Is there a gap in a qubit chain with the move 1010 ↔ 1100?

Each site of an infinite chain has the states |0⟩, |1⟩, and H = Σhᵢ, where hᵢ acts on 4 consecutive sites as P₁ + P₂, with orthogonal projectors on
P₁: |1010⟩ − 2|1100⟩
P₂: the span of |0001⟩, |0110⟩, |1011⟩
Bound Δ, the infimum of the positive spectrum over all finite defects and domain walls between zero-energy states.

All bounds are rounded outwards (lower ones down, upper ones up). The percentage width comes from the printed bounds.

The moves conserve the count N(1). Up to period 3, the repeating patterns on which no term acts are 0, 1 and 001.

Upper bounds. H maps a finite defect in such patterns only to other shapes and positions of it, and any positive level among these is at least Δ. A search of thousands of defects for low levels gave these examples:
- …111 000… and …111 01 000… form a closed class, which stays in place. On it 5H = [[4,−2], [−2,1]]. Here there is 1 zero mode, and the next level is 1.
- …111 00 111… and …111 010 111… form a closed class, which stays in place. On it 5H = [[4,−2], [−2,6]]. Here the lowest level is (5 − √5)/5 ≤ 0.5528.
- …111 000 111… and …111 0100 111… form a closed class, which stays in place. On it 5H = [[9,−2], [−2,1]]. Here the lowest level is (5 − 2√5)/5 ≤ 0.105573.

On 5 sites, h₁+h₂ splits the strings on which it acts into connected classes:
00001 (and 8 more with this spectrum): 1
01010 01100: [[1,−2], [−2,9]]/5, characteristic polynomial 5x² − 10x + 1, eigenvalues (5 − 2√5)/5, (5 + 2√5)/5
10100 11000 (and 2 more with this spectrum): [[1,−2], [−2,4]]/5, eigenvalues 0, 1
10110: 2

On 7 sites, h₁+h₂+h₃+h₄ has these lowest classes:
0000001 (and 33 more with this spectrum): 1
0001010 0001100: [[6,−2], [−2,14]]/5, characteristic polynomial 5x² − 20x + 16, eigenvalues (10 − 2√5)/5, (10 + 2√5)/5
0010100 0011000 (and 6 more with this spectrum): [[1,−2], [−2,9]]/5, characteristic polynomial 5x² − 10x + 1, eigenvalues (5 − 2√5)/5, (5 + 2√5)/5
0011010 0011100 (and 4 more with this spectrum): [[6,−2], [−2,4]]/5, characteristic polynomial 5x² − 10x + 4, eigenvalues (5 − √5)/5, (5 + √5)/5
0101001 0110001: [[1,−2], [−2,14]]/5, characteristic polynomial 5x² − 15x + 2, eigenvalues (15 − √185)/10, (15 + √185)/10
0101010 0101100 0110010: [[2,−2,−2], [−2,14,0], [−2,0,9]]/5, characteristic polynomial 25x³ − 125x² + 164x − 32, eigenvalues 0.235, 1.90, 2.87
0101011 0110011 (and 1 more with this spectrum): [[6,−2], [−2,9]]/5, eigenvalues 1, 2
0111010 0111100 (and 5 more with this spectrum): [[1,−2], [−2,4]]/5, eigenvalues 0, 1
1010100 1011000 1100100 (and 2 more with this spectrum): [[2,−2,−2], [−2,14,0], [−2,0,4]]/5, characteristic polynomial 25x³ − 100x² + 84x − 8, eigenvalues 0.109, 1.02, 2.87

Lower bounds. Let εₘ be the least nonzero level of m consecutive terms with open ends. Terms more than 3 apart commute, so their products are ≥ 0, and ‖h‖ ≤ 1. Squaring the block and adding its translates, as Knabe did, then gives Δ ≥ (mεₘ − 3²)/(m − 3), which no length below makes positive. More flexibly, a semidefinite program makes Σᵢⱼhᵢhⱼ/(m − |i − j|) − γΣhᵢ/m + Y⊗1 − 1⊗Y ≥ 0 on the block, where Y acts on the excited states of m − 1 terms, within each class of strings that they connect. Over all translates Y cancels and only distant products are missing, so H² ≥ γH and Δ ≥ γ.
m | largest matrix | εₘ ≥ | in the class of | unknowns in Y | γ | seconds
4 | 3 | 0.1055 | 0010100 | 51 | fails (≈ −0.052) | 0.05
5 | 5 | 0.1055 | 00101000 | 130 | 0.105572 | 0.6
6 | 5 | 0.1055 | 001001010 | – | not run | 0.1
7 | 8 | 0.1055 | 0010010100 | – | not run | 0.3
8 | 8 | 0.1055 | 00100101000 | – | not run | 0.4
9 | 13 | 0.1055 | 001001001010 | – | not run | 0.8

What mattered at m = 5. Each version of that inequality is limited by a worst block state (uncertified), whose products at distance 0, 1, … add up to about the best γ, in units of its energy. With Y = 0 it has 25, 17, 33, 17, 8% of its energy on successive terms (averaged over degenerate states), whereas Y forces equal shares.
version | % of its energy in the leading parts of h | products by distance | γ
Y = 0 | P₁: 50, P₂: 50 | 1.000, ≈0, −1.491, ≈0, ≈0 | none
no products beyond distance 3 | P₁: 71, P₂: 29 | 1.000, −0.267, −0.973, 0.193 | none
full | P₁: 50, P₂: 50 | 1.000, −0.212, −0.682, ≈0, ≈0 | 0.105572

So 0.105572 ≤ Δ ≤ 0.105573, a width of under 0.001% of the upper bound.